Bounds on the magnetization of the Kondo–Heisenberg model on the chain at n = 1

Spin-½ electrons move on an infinite one-dimensional lattice. Each site i also has a localized spin ½, labelled i′. The bonds are j–(j+1). Each site has two bonds.

  H = Σ_bonds [−t T_ij + J′ S_i′·S_j′] + Σ_sites J_K S_i·S_i′,

with T_ij = Σ_σ (c†_iσ c_jσ + h.c.) and S_i the spin at i. Here t = 1, J′ = 2 and J_K = 0.5. There is n = 1 electron per site. Let m be twice the total Sᶻ per site, and e(m) the lowest energy per site at that m. How large can m be in a ground state, with and without a field term −b m?

Bounds are rounded outwards (lower ones down, upper ones up), and the lines' intercepts down; a tiny safety margin can shift even round values. Percentages come from the printed numbers, and the percentage of saturation is rounded up.

Lower bounds come from Anderson's argument. In a symmetry-averaged state equivalent terms have equal means, so one cell of H − 2bSᶻ has the same mean as any cluster operator h with the same total coefficient for each type of term. That mean is at least the lowest level of h over all particle numbers. The coefficients are optimized on the sites 0 1 2, and then on 0 1 2 3 4, there with T_ij and S_i·S_j allowed on further pairs, in 5 s a point. Upper bounds are from matrix-product states of bond dimension up to 56. The gap between the two is given relative to the energy 1.787 that the lowest trial state gains over uncorrelated sites, filled at random so as to minimize just the on-site terms. These have energy −0.375.

At m = 1/2, with sites numbered from 1 as listed, the coefficients on three sites, at b = 0.59, round to
  h = −(T_12 + T_23)/2 + 0.05(S_1·S_1′ + S_3·S_3′)/2 + 0.45 S_2·S_2′ + 2(S_1′·S_2′ + S_2′·S_3′)/2 − 0.1(Sᶻ_1 + Sᶻ_3)/2 − 1.08 Sᶻ_2 − 0.36(Sᶻ_1′ + Sᶻ_3′)/2 − 0.82 Sᶻ_2′.
With 0, 1, 2, … electrons the lowest levels are about −1.07, −2.09, −2.562, −2.586, −2.562, −2.09, −1.07. The proved minimum gives e ≥ −2.5863 + 0.59 × 0.5 ≥ −2.292. A separate certificate, not shown, has less rounded coefficients, and its own minimum over all particle numbers gives −2.290.

At m = 3/2, the coefficients on three sites, at b = 2.2, round to
  h = −(T_12 + T_23)/2 + 0.16(S_1·S_1′ + S_3·S_3′)/2 + 0.34 S_2·S_2′ + 2(S_1′·S_2′ + S_2′·S_3′)/2 − 2.08(Sᶻ_1 + Sᶻ_3)/2 − 2.32 Sᶻ_2 − 2.13(Sᶻ_1′ + Sᶻ_3′)/2 − 2.27 Sᶻ_2′.
The levels are about −1.70, −3.25, −3.751, −3.775, −3.751, −3.25, −1.70. The proved minimum gives e ≥ −3.7751 + 2.2 × 1.5 ≥ −0.476. A separate certificate with less rounded coefficients gives −0.475.

The table's other lower bounds, including all those on 5 sites, come from separate certificates that are not shown. Unless stated otherwise, what follows uses the better lower bound in each row. Full polarization is m = 2. Each certificate holds at every m, as a line of slope b below e(m).
m | lower bound, 3 sites | lower bound, 5 sites | upper bound | gap | the better bound's line
0 | −2.425 | −2.278 | −2.162 | 6.5% | −2.278
1/2 | −2.290 | −2.061 | −1.931 | 7.3% | −2.609 + 1.096m
2/3 | −2.160 | −1.863 | −1.764 | 5.5% | −2.712 + 1.273m
1 | −1.502 | −1.393 | −1.314 | 4.4% | −2.934 + 1.541m
4/3 | −0.841 | −0.793 | −0.741 | 2.9% | −3.503 + 2.032m
3/2 | −0.475 | −0.453 | −0.420 | 1.8% | −3.513 + 2.04m
The fully polarized state is a single product state, with e(2) = 0.625 exactly.

Without a field, no line may lie above a trial energy at the ground state's m. Here the state with m = 0 reaches −2.162, so m ≤ (−2.162 + 2.609)/1.096 ≤ 0.41. That is 21% of saturation at most. By convexity and spin reversal e(0) is the minimum, so full polarization costs at least 0.625 + 2.162 = 2.787 and at most 0.625 + 2.278 = 2.903 per site. To beat the state with m = 3/2, saturation needs b ≥ (0.625 + 0.420)/0.5 ≥ 2.090.

In a field, m minimizes e − bm. A line a + sm and a trial value Φ of e − bm then require a + (s − b)m ≤ Φ.
  At b = 0.4 the state with m = 0 reaches −2.162, so m ≤ (−2.162 + 2.712)/(1.273 − 0.4) ≤ 0.64.
  At b = 0.8 the state with m = 1/2 reaches −2.331, so m ≥ (−2.331 + 2.278)/(0 − 0.8) ≥ 0.06 and m ≤ (−2.331 + 2.712)/(1.273 − 0.8) ≤ 0.81.
  At b = 1.2 the state with m = 2/3 reaches −2.564, so m ≥ (−2.564 + 2.278)/(0 − 1.2) ≥ 0.23 and m ≤ (−2.564 + 2.934)/(1.541 − 1.2) ≤ 1.09.
  At b = 1.6 the state with m = 1 reaches −2.914, so m ≥ (−2.914 + 2.712)/(1.273 − 1.6) ≥ 0.61 and m ≤ (−2.914 + 3.513)/(2.04 − 1.6) ≤ 1.37.

Convexity also brackets the field that holds a given m between chords:
  m = 1/2: b ≥ (−2.061 + 2.162)/0.5 ≥ 0.20 and b ≤ (−1.314 + 2.061)/0.5 ≤ 1.50
  m = 2/3: b ≥ (−1.863 + 2.162)/(2/3) ≥ 0.44 and b ≤ (−1.314 + 1.863)/(1/3) ≤ 1.65
  m = 1: b ≥ (−1.393 + 1.764)/(1/3) ≥ 1.11 and b ≤ (−0.420 + 1.393)/0.5 ≤ 1.95
  m = 4/3: b ≥ (−0.793 + 1.314)/(1/3) ≥ 1.56 and b ≤ (0.625 + 0.793)/(2/3) ≤ 2.13
  m = 3/2: b ≥ (−0.453 + 0.741)/(1/6) ≥ 1.72 and b ≤ (0.625 + 0.453)/0.5 ≤ 2.16